Relaxation rate of a birth–death process with pairwise autocatalysis

A count n = 0, 1, 2, … rises by one at rate b(n) = 3 + 3n + 0.5n(n − 1) (inflow + division + pairwise autocatalysis) and falls by one at rate d(n) = n(n − 1) + min(n, 6) (pairwise competition + service). Bound the generator's gap Δ, with no cut-off on n.

Bounds are rounded outwards (lower ones down, upper ones up), and the constant B in Hardy's inequality is rounded up. Percentages come from the printed bounds.

For any observable f, the differences f(n+1) − f(n) decay under a tridiagonal matrix whose row n is −d(n), a(n) = b(n) + d(n+1), −b(n+1). Constants drop out, so its lowest level is Δ. A positive trial vector with successive ratios v(n) gives Chen's Barta-type bound Δ ≥ inf κ(n), κ = a(n) − d(n)/v(n−1) − b(n+1)v(n).
With v = 1, κ = n − 3 for n ≥ 6, and runs −2, −1, 0, 1, 2, 3, …. Its least value is at n = 0, and gives no bound.

From π(n+1)/π(n) = b(n)/d(n+1), the equilibrium π runs 0.0306, 0.0919, 0.1378, 0.1531, 0.1435, 0.1206, 0.0938, 0.0703, 0.0510, 0.0360, 0.0247, 0.0166, 0.0110, 0.0071, 0.0045, 0.0029, …, with median 4. Hardy's inequality gives Δ ≥ 1/(4B), where B is the largest product of a tail's probability and the resistance Σ1/(πb) between it and the median. From the unrounded π, the largest on each side are 0.03062 × 13.86 for n ≤ 0 and 0.2288 × 0.9242 for n ≥ 7. So Δ ≥ 1/(4 × 0.425) ≥ 0.588.

To force κ ≥ x, take p(n) = b(n+1)v(n) from the pivots p(n) = a(n) − x − b(n)d(n)/p(n−1):
n | b | d | a | p at x = 1.96, rounded down | at 1.97, up
0 | 3 | 0 | 4 | 2.04 | 2.03
1 | 6 | 1 | 10 | 5.098 | 5.075
2 | 10 | 4 | 19 | 9.193 | 9.149
3 | 15 | 9 | 31 | 14.35 | 14.28
4 | 21 | 16 | 46 | 20.62 | 20.51
5 | 28 | 25 | 64 | 28.09 | 27.91
6 | 36 | 36 | 84 | 35.9 | 35.6
7 | 45 | 48 | 107 | 44.87 | 44.36
8 | 55 | 62 | 133 | 55.04 | 54.16
9 | 66 | 78 | 162 | 66.5 | 64.98
10 | 78 | 96 | 194 | 79.43 | 76.8
11 | 91 | 116 | 229 | 94.14 | 89.59
12 | 105 | 138 | 267 | 111.1 | 103.3
13 | 120 | 162 | 308 | 131 | 117.9
14 | 136 | 188 | 352 | 154.8 | 133.2
15 | 153 | 216 | 399 | – | 149
16 | 171 | 246 | 449 | – | 164.8
17 | 190 | 278 | 502 | – | 179.6
18 | 210 | 312 | 558 | – | 191.3
19 | 231 | 348 | 617 | – | 194.9
20 | 253 | 386 | 679 | – | 176
21 | 276 | 426 | 744 | – | 73.99
22 | 300 | 468 | 812 | – | −1087
As p(14) ≥ b(15), continue with v = 1. Then κ(15 + j) − 1.96 ≥ j + 10.04 ≥ 0, so Δ ≥ 1.96. The pivot −1087 shows that a finite block has a level at or below 1.97, so Δ ≤ 1.97.

The same two tests, with x optimized:
pivots kept | tail v | Δ ≥ | Δ ≤ | width over the best upper bound | seconds
4 | 1 | 0.248 | 2.53 | 116% | 0.02
8 | 1 | 1.66 | 2.13 | 24% | 0.03
12 | 1 | 1.936 | 2.007 | 3.6% | 0.02
16 | 1 | 1.9646 | 1.9746 | 0.51% | 0.03
20 | 1 | 1.96740 | 1.96868 | 0.065% | 0.03
24 | 1 | 1.96767 | 1.96783 | 0.0081% | 0.03
28 | 1 | 1.96769 | 1.96772 | 0.0015% | 0.03

So 1.96769 ≤ Δ ≤ 1.96772, a width of 0.0015% of the upper bound. Hardy reaches 30% of that bound. The test function n has ⟨b⟩/Var n ≈ 29.8/9.09, about 1.67 times that bound (uncertified).